Exactly solvable pieces for the SU(3) Heisenberg model on the J₁–J₂ diamond lattice, J = (1, 1/2)

SU(3) spins, each with three colours, sit on the infinite J₁–J₂ diamond lattice. Its 3D cell has two sites (A1, A2), and A2(1,0,0) is A2 shifted by (1,0,0) cells. Each cell's 16 bonds form two symmetry classes:
class 1, J₁ = 1: A1–A2, A1–A2(1,0,0), A1–A2(0,1,0), A1–A2(0,0,−1) (first neighbours, making a connected net)
class 2, J₂ = 1/2: A1–A1(1,0,0), A1–A1(0,1,0), A1–A1(0,0,1), A1–A1(1,−1,0), A1–A1(1,0,1), A1–A1(0,1,1), A2–A2(1,0,0), A2–A2(0,1,0), A2–A2(0,0,1), A2–A2(1,−1,0), A2–A2(1,0,1), A2–A2(0,1,1) (second neighbours, making separate nets)
H = Σ J Pᵢⱼ counts each bond once, and Pᵢⱼ swaps two sites' colours. Bound the ground-state energy per site, e.

Decimal bounds are rounded outwards (lower ones down, upper ones up). Gaps and percentages come from the printed numbers.

Let pₖ be the mean of ⟨P⟩ over class k. The classes have 2 and 6 bonds per site, so e = 2p₁ + 3p₂. An operator inequality on a small piece, averaged over its symmetry copies, constrains p₁ and p₂ in any state. Minimizing e under such constraints gives a lower bound. A piece's sites are numbered as listed. The sum C of all swaps within a set equals Σ (column − row) over the boxes of its Young diagram, which has at most three rows, and subsets' diagrams combine by the Littlewood–Richardson rule. Diagrams are given by row lengths, in the order of the C terms.

Single bonds allow −1 ≤ p₁, p₂ ≤ 1, so e ≥ −5, with the optimum p = (−1, −1).

Stars.
(a) On the four-arm star {A1, A2, A2(1,0,0), A2(0,1,0), A2(0,0,−1)}, P₁₂+P₁₃+P₁₄+P₁₅ = C(1…5) − C(2…5) has minimum −2, at [2,2,1] [2,2] (C = −2, 0) and [3,1,1] [3,1] (C = 0, 2), and next −1, at [4,1] [4] (C = 5, 6). Its four bonds of class 1 give 4p₁ ≥ −2, which the last optimum's −4 violates.
(b) On the 16-arm star {A1, A2, A1(1,0,0), A1(−1,0,0), A1(0,1,0), A1(0,−1,0), A1(0,0,1), A1(0,0,−1), A2(1,0,0), A2(0,1,0), A2(0,0,−1), A1(1,−1,0), A1(−1,1,0), A1(1,0,1), A1(−1,0,−1), A1(0,1,1), A1(0,−1,−1)}, the sum of the 16 swaps = C(1…17) − C(2…17) has minimum −2, at [8,8,1] [8,8] (C = 46, 48), [9,7,1] [9,7] (C = 48, 50), [10,6,1] [10,6] (C = 52, 54) and others, and next −1. Its four class-1 and twelve class-2 bonds give 4p₁ + 12p₂ ≥ −2, which the last optimum's −16 violates.
By (a) and (b), e = (1/4)(4p₁) + (1/4)(4p₁ + 12p₂) ≥ −1/2 − 1/2 = −1, now at p = (−1/2, 0).

Simplices.
(c) On the 5-site simplex {A1, A2, A1(−1,0,0), A1(0,−1,0), A1(0,0,1)}, P₁₂+P₁₃+P₁₄+P₁₅+P₂₃+P₂₄+P₂₅+P₃₄+P₃₅+P₄₅ = C(1…5) has minimum −2, at [2,2,1], and next 0, at [3,1,1]. Its bonds 1–2, 2–3, 2–4, 2–5 (class 1) and 1–3, 1–4, 1–5, 3–4, 3–5, 4–5 (class 2) give 4p₁ + 6p₂ ≥ −2, which the last optimum's −2 just meets.
They gain nothing, as p = (−1/2, 0) still satisfies all 4 inequalities kept for these pieces. The others aren't listed here.

Complete multipartite pieces.
(d) On the complete multipartite graph of 1 + 1 + 6 sites {A1, A2, A1(−1,0,0), A1(0,−1,0), A1(0,0,1), A2(1,0,0), A2(0,1,0), A2(0,0,−1)}, the sum of the 13 swaps = C(1…8) − C(3…8) has minimum −3, at [3,3,2] [3,3] (C = 0, 3), [4,2,2] [4,2] (C = 2, 5) and [6,1,1] [6] (C = 12, 15), and next −2. Its seven class-1 and six class-2 bonds give 7p₁ + 6p₂ ≥ −3, which the last optimum's −7/2 violates.
By (b) and (d), e = (3/20)(4p₁ + 12p₂) + (1/5)(7p₁ + 6p₂) ≥ −3/10 − 3/5 = −9/10, now at p = (−2/5, −1/30).

Pieces with weighted inner bonds.
(e) On the 8-site piece {A1, A2, A1(−1,0,0), A1(0,−1,0), A1(0,0,1), A2(1,0,0), A2(0,1,0), A2(0,0,−1)}, 6P₁₂ + 3(P₁₃+P₁₄+P₁₅+P₁₆+P₁₇+P₁₈+P₂₃+P₂₄+P₂₅+P₂₆+P₂₇+P₂₈) + P₃₄+P₃₅+P₄₅+P₆₇+P₆₈+P₇₈ = 3C(1…8) − 3C(3…8) + C(6…8) + C(3…5) + 3C(1,2) has minimum −6, at [3,3,2] [3,2,1] [2,1] [1³] [1,1] (C = 0, 0, 0, −3, −1), [4,2,2] [4,1,1] [3] [1³] [1,1] (C = 2, 3, 3, −3, −1), [4,2,2] [4,1,1] [2,1] [2,1] [1,1] (C = 2, 3, 0, 0, −1) and others, and next −3. Its seven class-1 and twelve class-2 bonds, counted with their weights, give 24p₁ + 24p₂ ≥ −6, which the last optimum's −52/5 violates.
By (b) and (e), e = (1/8)(4p₁ + 12p₂) + (1/16)(24p₁ + 24p₂) ≥ −1/4 − 3/8 = −5/8, now at p = (−1/8, −1/8).

Trial states give upper bounds.
A group of n sites, antisymmetrized in n colours, has P = −1 inside. Between groups of n and m sites with s colours in common, ⟨P⟩ = s/(nm).
Colour {A1, A2(0,1,0)} with 1,2, {A2, A1(0,−1,0)} with 2,3 and {A1(0,0,1), A2(0,1,1)} with 1,3, and repeat by (1,0,0), (1,−1,1) and (0,1,2). Then p₁ = (3 × (−1) + 9 × 1/4)/12 = −1/16 and p₂ = (30 × 1/4 + 6 × 1/2)/36 = 7/24, so e ≤ 3/4 = 0.75.
Colour {A1, A1(0,0,−1), A2(0,0,−1)} with 1,2,3 and {A2, A1(0,−1,0), A2(0,−1,0)} with 1,2,3, and repeat by (1,0,0), (1,−2,1) and (0,1,1). Then p₁ = (4 × (−1) + 8 × 1/3)/12 = −1/9 and p₂ = (2 × (−1) + 34 × 1/3)/36 = 7/27, so e ≤ 5/9 < 0.5556.
Random colours have e = 5/3, and the second state gains 10/9 on that.

Each row keeps the pieces above it, except in the last column. Gaps run from the exact fractions above to the 5/9 of the second state, relative to that gain.
pieces added | inequalities kept for these pieces (the strongest for each left side) | e ≥ | gap | e ≥ from these and single bonds
single bonds | 4 | −5.0000 | 500% | −5.0000
stars | 4 | −1.0000 | 140% | −1.0000
simplices | 4 | −1.0000 | 140% | −1.0000
complete multipartite pieces | 9 | −0.9000 | 131% | −1.2353
pieces with weighted inner bonds | 84 | −0.6250 | 106% | −0.7500
The last column also rests on:
  2p₁ + 9p₂ ≥ −3, from equal weights on the complete multipartite graph of 1 + 1 + 5 sites {A1, A1(1,0,0), A1(0,1,0), A1(0,0,−1), A2(1,0,0), A1(1,−1,0), A1(1,0,1)}
  7p₁ + 12p₂ ≥ −3, from weights 1 (1–2, 1–3, 1–4, 1–5, 1–6, 1–7, 1–8, 2–3, 2–4, 2–5, 2–6, 2–7, 2–8, 3–4, 3–5, 4–5, 6–7, 6–8, 7–8) on the 8-site piece {A1, A2, A1(−1,0,0), A1(0,−1,0), A1(0,0,1), A2(1,0,0), A2(0,1,0), A2(0,0,−1)}
  for simplices, e = (1/2)(4p₁ + 6p₂) ≥ −1
  for complete multipartite pieces, e = (3/17)(2p₁ + 9p₂) + (4/17)(7p₁ + 6p₂) ≥ −9/17 − 12/17 = −21/17
  for pieces with weighted inner bonds, e = (1/5)(7p₁ + 12p₂) + (1/40)(24p₁ + 24p₂) ≥ −3/5 − 3/20 = −3/4
Of the inequalities kept in all rows together, 94 aren't printed above, as no bound in the table needs them.

So −0.6250 ≤ e ≤ 0.5556. The second state leaves slack 14/3 in (b) and 86/9 in (e). Multiplied by 1/8 and 1/16, that is 49% and 51% of the gap of 85/72. With e ≤ 5/9, single bonds and the lettered inequalities force p₁ ≥ −0.500; −0.500 ≤ p₂ ≤ 0.519.

Varying J₂ alone also uses:
  12p₂ ≥ −2, from equal weights on the twelve-arm star {A1, A1(1,0,0), A1(−1,0,0), A1(0,1,0), A1(0,−1,0), A1(0,0,1), A1(0,0,−1), A1(1,−1,0), A1(−1,1,0), A1(1,0,1), A1(−1,0,−1), A1(0,1,1), A1(0,−1,−1)}
The bound is then a broken line:
J₂ | optimal p | e ≥
0 to 1/3 | (−1/2, 1/4) | −1 + (3/2)J₂
1/3 to 1 | (−1/8, −1/8) | −1/4 − (3/4)J₂
1 to 2 | (0, −1/6) | −J₂